Lattice gas on the square bilayer, with V₁, V₁′, V₂ and W

The infinite square bilayer consists of the integer points (x, y, z) with z = 0 or 1, with metric R² = x² + y² + z². Each site has an occupation n = 0 or 1, and H = Σ V nᵢnⱼ + Σ W nᵢnⱼnₖ, counting each pair once, with couplings labelled by symmetry class. W acts on every image of the right triangle (0,0,0), (1,0,0), (0,1,0) (4 per site).

class | R² | example | pairs per site
1 | 1 | (0,0,0) to (1,0,0), Δz = 0 | 2
1′ | 1 | (0,0,0) to (0,0,1), Δz = ±1 | 1/2
2 | 2 | (0,0,0) to (1,0,1), Δz = ±1 | 2

Bound the least energy per site E₀ at each density θ from 0 to 1, for (V₁, V₁′, V₂, W) = (6, −6, 2, −1), (10, 3, 5, −3), (5, 5, 1, −1), (8, 6, 2, 3) and (6, −6, 6, 1).

With spatial averages θ = ⟨n⟩, P = ⟨nᵢnⱼ⟩ and T = ⟨nᵢnⱼnₖ⟩, the energy per site is E = 2V₁P₁ + (1/2)V₁′P₁′ + 2V₂P₂ + 4WT. An inequality that holds in every state of a small cluster can be averaged over all the cluster's symmetry images. That makes it a linear constraint on these moments in any configuration, periodic or not. Below, a, b, c, … are the values on a cluster's sites, in order, and brackets give the classes of their pairs. Coexisting domains of two structures attain the chord between their points (θ, E). Kanamori's method proves a chord to be E₀ by writing E minus the chord as a sum of nonnegative terms.

For (6, −6, 2, −1), E = 12P₁ − 3P₁′ + 4P₂ − 4T. A search of periodic cells suggests these structures, with moments (θ, P₁, P₁′, P₂, T):
I: the empty lattice; (0, 0, 0, 0, 0); E = 0
II: particles only where x + y ≡ 0 mod 2 (4-site cell); (1/2, 0, 1/2, 0, 0); E = −3/2
III: the full lattice; (1, 1, 1, 1, 1); E = 9

On the pair a (0,0,0), b (0,0,1) [in class 1′], L₁ = ⟨b(1−a)⟩ = θ − P₁′ ≥ 0.
On the right triangle a (0,0,0), b (1,0,0), c (0,1,0) [ab, ac in class 1; abc in T], ⟨ab(1−c) + ac(1−b)⟩ = 2P₁ − 2T, so L₂ = P₁ − T ≥ 0.
Chord I–II is exact, as E + 3θ = 3L₁ + 4L₂ + 8P₁ + 4P₂ ≥ 0.
On (0,0,0), (1,0,1) [in class 2], L₃ = ⟨(1−a)(1−b)⟩ = 1 − 2θ + P₂ ≥ 0.
On (0,0,0), (1,0,0) [in class 1], L₄ = ⟨(1−a)(1−b)⟩ = 1 − 2θ + P₁ ≥ 0.
Chord II–III is exact, as E − (21θ − 12) = 3L₁ + 4L₂ + 4L₃ + 8L₄ ≥ 0.

So at chemical potential μ the ground state has θ = 1/2 for −3 < μ < 21. A linear program at fixed θ also bounds E₀, starting from the range that the one-site moment leaves each term alone (Fréchet's inequalities). The table gives its bound at the θ of II as larger clusters are admitted, and the gap there, relative to the 17/4 by which II beats a random arrangement with the same θ, which has E = 11/4.

θ | 1/2 | gap
each term alone (Fréchet) | −7/2 | 47%
plus L on ≤ 3 sites | −3/2 | 0

For (10, 3, 5, −3), E = 20P₁ + (3/2)P₁′ + 10P₂ − 12T. The candidates are:
I: θ = 0, E = 0
IV: particles only at (0,0,0), with periods (1,1,0), (1,−1,0) (4-site cell); (1/4, 0, 0, 0, 0); E = 0
II: θ = 1/2, E = 3/4
V: vacancies only at (0,0,0), with periods (1,1,0), (1,−1,0) (4-site cell); (3/4, 1/2, 1/2, 1/2, 1/2); E = 39/4
III: θ = 1, E = 39/2

Chord I–IV is exact, as E = 12L₂ + 8P₁ + (3/2)P₁′ + 10P₂ ≥ 0.
On the square a (0,0,0), b (1,0,0), c (0,0,1), d (1,0,1) [ab, cd in class 1; ac, bd in 1′; ad, bc in 2], the integer N = a+b+c+d has ⟨N⟩ = 4θ and ⟨N²⟩ = 4θ + 4P₁ + 4P₁′ + 4P₂, so (N−1)(N−2) ≥ 0 gives L₅ = 1 − 4θ + 2P₁ + 2P₁′ + 2P₂ ≥ 0.
Chord IV–II is exact, as E − (3θ − 3/4) = 12L₂ + (3/4)L₅ + (13/2)P₁ + (17/2)P₂ ≥ 0.
On the sites of L₅, N = a+b+c+d has ⟨N⟩ = 4θ and ⟨N²⟩ = 4θ + 4P₁ + 4P₁′ + 4P₂, so (N−2)(N−3) ≥ 0 gives L₆ = 3 − 8θ + 2P₁ + 2P₁′ + 2P₂ ≥ 0.
Chord II–V is exact, as E − (36θ − 69/4) = 12L₂ + (17/2)L₃ + (13/2)L₄ + (3/4)L₆ ≥ 0.
On the sites of L₁, L₇ = ⟨(1−a)(1−b)⟩ = 1 − 2θ + P₁′ ≥ 0.
Chord V–III is exact, as E − (39θ − 39/2) = 12L₂ + 10L₃ + 8L₄ + (3/2)L₇ ≥ 0.
So θ = 1/4 for 0 < μ < 3, θ = 1/2 for 3 < μ < 36 and θ = 3/4 for 36 < μ < 39. At θ = 1/2 the linear program's bound, with Fréchet's inequalities always kept, drops from 3/4 to −21/4 without L₂. No other single L matters there.

For (5, 5, 1, −1), E = 10P₁ + (5/2)P₁′ + 2P₂ − 4T. The candidates are:
I: θ = 0, E = 0
IV: θ = 1/4, E = 0
VI: particles only where x + y + z ≡ 0 mod 2 (4-site cell); (1/2, 0, 0, 1/2, 0); E = 1
V: θ = 3/4, E = 21/4
III: θ = 1, E = 21/2

Chord I–IV is exact, as E = 4L₂ + 6P₁ + (5/2)P₁′ + 2P₂ ≥ 0.
Chord IV–VI is exact, as E − (4θ − 1) = 4L₂ + L₅ + 4P₁ + (1/2)P₁′ ≥ 0.
Chord VI–V is exact, as E − (17θ − 15/2) = 4L₂ + 4L₄ + L₆ + (1/2)L₇ ≥ 0.
Chord V–III is exact, as E − (21θ − 21/2) = 4L₂ + 2L₃ + 6L₄ + (5/2)L₇ ≥ 0.
So θ = 1/4 for 0 < μ < 4, θ = 1/2 for 4 < μ < 17 and θ = 3/4 for 17 < μ < 21. At θ = 1/2 the linear program's bound drops from 1 to −1 without L₂. No other single L matters there.

For (8, 6, 2, 3), E = 16P₁ + 3P₁′ + 4P₂ + 12T. The candidates are:
I: θ = 0, E = 0
IV: θ = 1/4, E = 0
II: θ = 1/2, E = 3/2
VII: vacancies only at (0,0,0), (1,1,1), with periods (2,0,0), (0,2,0) (8-site cell); (3/4, 1/2, 1/2, 1/2, 1/4); E = 29/2
III: θ = 1, E = 35

Chord I–IV is exact, as E = 16P₁ + 3P₁′ + 4P₂ + 12T ≥ 0.
Chord IV–II is exact, as E − (6θ − 3/2) = (3/2)L₅ + 13P₁ + P₂ + 12T ≥ 0.
On the square a (0,0,0), b (1,0,0), c (0,1,0), d (1,1,0), add these lines, whose means follow the arrows:
  −(a + b + c + d) → −4θ
  abc + abd + acd + bcd → 4T
Over 2⁴ states the least sum is −2, so L₈ = 1 − 2θ + 2T ≥ 0.
Chord II–VII is exact, as E − (52θ − 49/2) = L₃ + 13L₄ + (3/2)L₆ + 6L₈ ≥ 0.
On the sites of L₂, L₉ = ⟨a(1−b)(1−c)⟩ = θ − 2P₁ + T ≥ 0.
Chord VII–III is exact, as E − (82θ − 47) = 4L₃ + 40L₄ + 3L₇ + 12L₉ ≥ 0.
So θ = 1/4 for 0 < μ < 6, θ = 1/2 for 6 < μ < 52 and θ = 3/4 for 52 < μ < 82.

For (6, −6, 6, 1), E = 12P₁ − 3P₁′ + 12P₂ + 4T. The candidates are:
I: θ = 0, E = 0
II: θ = 1/2, E = −3/2
VIII: vacancies only at (0,0,0), (0,0,1), with periods (2,0,0), (0,2,0) (8-site cell); (3/4, 1/2, 3/4, 1/2, 1/4); E = 43/4
III: θ = 1, E = 25

Chord I–II is exact, as E + 3θ = 3L₁ + 12P₁ + 12P₂ + 4T ≥ 0.
Chord II–VIII is exact, as E − (49θ − 26) = 3L₁ + 12L₃ + 12L₄ + 2L₈ ≥ 0.
Chord VIII–III is exact, as E − (57θ − 32) = 3L₁ + 12L₃ + 20L₄ + 4L₉ ≥ 0.
So θ = 1/2 for −3 < μ < 49 and θ = 3/4 for 49 < μ < 57.

The searches whose results were kept took 0.7 s.